Barta's rule for hard-core bosons on a bow tie

The bonds ⟨ij⟩ are 1–2, 1–3, 2–3, 3–4, 3–5, 4–5. N bosons, at most one to a site, have H = Σ [V nᵢnⱼ + t(bᵢ†bⱼ + bⱼ†bᵢ)]. Does Barta's rule, that E₀ ≥ min Hψ/ψ for positive ψ, apply to the lowest level E₀ of the sector named? Enclose that level.
  (a) N = 2; t = 1; V = 2; even under the site swap (1 2)(4 5) and even under the site swap (1 4)(2 5)
  (b) N = 2; t = 1; V = 6; even under the site swap (1 2)(4 5) and even under the site swap (1 4)(2 5)
  (c) N = 2; t = 3; V = 8; even under the site swap (1 2)(4 5) and even under the site swap (1 4)(2 5)
  (d) N = 2; t = 3; V = 1 on 1–2, 4–5 and 4 elsewhere; even under the site swap (1 2)(4 5) and even under the site swap (1 4)(2 5)

Bounds are rounded outwards (lower ones down, upper ones up).

(a) The amplitudes (with their weights) are ψ₁ on 11000 (2), ψ₂ on 10100 (4), ψ₃ on 10010 (2), ψ₄ on 10001 (2). The weight w counts the configurations that share an amplitude, up to a sign. H is symmetric for the squared norm Σ wψ², and ⟨H⟩ = Σ wψ(Hψ)/Σ wψ². Now
  (Hψ)₁ = 2ψ₁ + 2ψ₂
  (Hψ)₂ = ψ₁ + 3ψ₂ + ψ₃ + ψ₄
  (Hψ)₃ = 2ψ₂ + 2ψ₄
  (Hψ)₄ = 2ψ₂ + 2ψ₃
The rule needs every off-diagonal element of H to be negative or zero. Around ψ₃ → ψ₂ → ψ₄ → ψ₃ the elements are 2, 1, 2. An odd number are positive, and changing the signs of amplitudes keeps the elements' product. So they cannot all be made negative, and the rule does not apply.

For an upper bound, ψ = (0, 0, 1, −1) has Hψ = (0, 0, −2, 2) and ⟨H⟩ = (−4 − 4)/(2 + 2) = −2. Yet (2, 3, 2, 2) goes to (10, 15, 10, 10), from which the rule would give the false E₀ ≥ 5.

Making every off-diagonal element negative can only lower E₀, as replacing ψ by |ψ| shows, and then the rule holds. That matrix maps (1, 2, 5, 5) to (−2, −5, −14, −14), so E₀ ≥ −14/5 = −2.8. Completing squares keeps the signs:
  ⟨ψ|H + 2|ψ⟩ = 2(2ψ₁ + ψ₂)² + 4(ψ₂ + ψ₃ + ψ₄)² + 14ψ₂² ≥ 0,
so E₀ ≥ −2. The bounds meet, so E₀ = −2.

(b) Now
  (Hψ)₁ = 6ψ₁ + 2ψ₂
  (Hψ)₂ = ψ₁ + 7ψ₂ + ψ₃ + ψ₄
  (Hψ)₃ = 2ψ₂ + 2ψ₄
  (Hψ)₄ = 2ψ₂ + 2ψ₃
Around ψ₃ → ψ₂ → ψ₄ → ψ₃ the elements are 2, 1, 2, so again the rule does not apply.

For an upper bound, ψ = (0, 0, 1, −1) has Hψ = (0, 0, −2, 2) and ⟨H⟩ = (−4 − 4)/(2 + 2) = −2. Yet (1, 3, 1, 1) goes to (12, 24, 8, 8), from which the rule would give the false E₀ ≥ 8.

With its off-diagonal elements made negative, H maps (1, 1, 4, 4) to (4, −2, −10, −10), so E₀ ≥ −5/2 = −2.5. Better,
  ⟨ψ|H + 2|ψ⟩ = (4ψ₁ + ψ₂)² + 4(ψ₂ + ψ₃ + ψ₄)² + 31ψ₂² ≥ 0,
so E₀ ≥ −2. The bounds meet, so E₀ = −2.

(c) Now
  (Hψ)₁ = 8ψ₁ + 6ψ₂
  (Hψ)₂ = 3ψ₁ + 11ψ₂ + 3ψ₃ + 3ψ₄
  (Hψ)₃ = 6ψ₂ + 6ψ₄
  (Hψ)₄ = 6ψ₂ + 6ψ₃
Around ψ₃ → ψ₂ → ψ₄ → ψ₃ the elements are 6, 3, 6, so again the rule does not apply.

For an upper bound, ψ = (0, 0, 1, −1) has Hψ = (0, 0, −6, 6) and ⟨H⟩ = (−12 − 12)/(2 + 2) = −6. Yet (1, 2, 1, 1) goes to (20, 31, 18, 18), from which the rule would give the false E₀ ≥ 31/2.

With its off-diagonal elements made negative, H maps (2, 4, 11, 11) to (−8, −28, −90, −90), so E₀ ≥ −90/11 ≥ −8.1819. Better,
  ⟨ψ|H + 6|ψ⟩ = (4/7)(7ψ₁ + 3ψ₂)² + 12(ψ₂ + ψ₃ + ψ₄)² + (356/7)ψ₂² ≥ 0,
so E₀ ≥ −6. The bounds meet, so E₀ = −6.

(d) Now
  (Hψ)₁ = ψ₁ + 6ψ₂
  (Hψ)₂ = 3ψ₁ + 7ψ₂ + 3ψ₃ + 3ψ₄
  (Hψ)₃ = 6ψ₂ + 6ψ₄
  (Hψ)₄ = 6ψ₂ + 6ψ₃
Around ψ₃ → ψ₂ → ψ₄ → ψ₃ the elements are 6, 3, 6, so again the rule does not apply.

For an upper bound, ψ = (0, 0, 1, −1) has Hψ = (0, 0, −6, 6) and ⟨H⟩ = (−12 − 12)/(2 + 2) = −6. Yet (1, 2, 2, 2) goes to (13, 29, 24, 24), from which the rule would give the false E₀ ≥ 12.

With its off-diagonal elements made negative, H maps (4, 5, 11, 11) to (−26, −43, −96, −96), so E₀ ≥ −96/11 ≥ −8.7273. Better,
  ⟨ψ|H + 6|ψ⟩ = (2/7)(7ψ₁ + 6ψ₂)² + 12(ψ₂ + ψ₃ + ψ₄)² + (208/7)ψ₂² ≥ 0,
so E₀ ≥ −6. The bounds meet, so E₀ = −6.